Three different atoms in a one-dimensional trap

Atoms A, B and C of masses 6, 3 and 2 move on a continuous line, each in a harmonic trap with ħ = ω = 1. Pairs repel by gδ(x − x′), with g(AB) = 1, g(AC) = 3 and g(BC) = 5. E is the third level of odd parity of the internal motion, without the centre of mass's ½.

Bounds are rounded outwards (lower ones down, upper ones up). Gaps come from the printed numbers.

In mass-scaled coordinates this is a plane oscillator, where a pair of reduced mass μ makes a δ line of strength γ = g√μ: 1√2 = 1.4142 for AB, 3√(3/2) = 3.6742 for AC and 5√(6/5) = 5.4772 for BC. Each ordering fills a wedge of angle φ, with cos²φ = 2 × (3/2)/6² = 1/12 (73.22°) for BAC, cos²φ = 2 × (6/5)/3² = 4/15 (58.91°) for ABC and cos²φ = (3/2) × (6/5)/2² = 9/20 (47.87°) for ACB. Free levels are 2, 2, 4, 4, 4, 4, 6, 6, …, and hard cores on all three pairs give 1 + 180°/47.87° in ACB, so 4 ≤ E ≤ 4.761.

Weinstein weakens each line by letting it act on only n Hermite modes. With G their free resolvent, each negative eigenvalue of 1/γ + G(ε) is a level lifted above ε. One mode for each line lifts this level by less than 0.01.

Rayleigh–Ritz with polynomials in each wedge's polar coordinates gives upper bounds. Gaps are relative to the shift from 4, about 0.326.
n | trial functions | lower | upper | gap | time
1 | hard cores | 4.00 | 4.77 | 236% | 0.11 s
2 | 18 | 4.32 | 4.53 | 64% | 0.13 s
4 | 60 | 4.32587 | 4.32606 | 0.058% | 0.16 s
8 | 126 | 4.325978 | 4.325989 | 0.0034% | 0.21 s
16 | 270 | 4.3259874 | 4.3259888 | 0.00043% | 0.40 s
32 | 432 | 4.32598857 | 4.32598880 | 7.1×10⁻⁵% | 1.0 s
So 4.32598857 ≤ E ≤ 4.32598880. Eight modes give 4.228 without AB (whose trial ⟨V⟩ is 0.003), 4.001 without AC (whose trial ⟨V⟩ is 0.173) and 4.119 without BC (whose trial ⟨V⟩ is 0.082).

The same methods enclose the other low levels of this symmetry.
level | free | bounds (lower at n = 8) | all cores hard
lowest | 2 | [2.806716, 2.806743] | 1 + 180°/73.22° ≈ 3.458 in BAC
second | 2 | [3.533920, 3.533989] | 1 + 180°/58.91° ≈ 4.056 in ABC
fourth | 4 | [4.730973, 4.731057] | 3 + 180°/73.22° ≈ 5.458 in BAC
fifth | 4 | [5.225572, 5.225579] | 1 + 360°/73.22° ≈ 5.917 in BAC
sixth | 4 | [5.46994, 5.47026] | 3 + 180°/58.91° ≈ 6.056 in ABC

Scaling all couplings:
g(AB), g(AC), g(BC) | lower at n = 16 | upper
0.1, 0.3, 0.5 | 4.0315760 | 4.0315761
0.5, 1.5, 2.5 | 4.1709457 | 4.1709463
2, 6, 10 | 4.4980373 | 4.4980387
10, 30, 50 | 4.7021753 | 4.7021758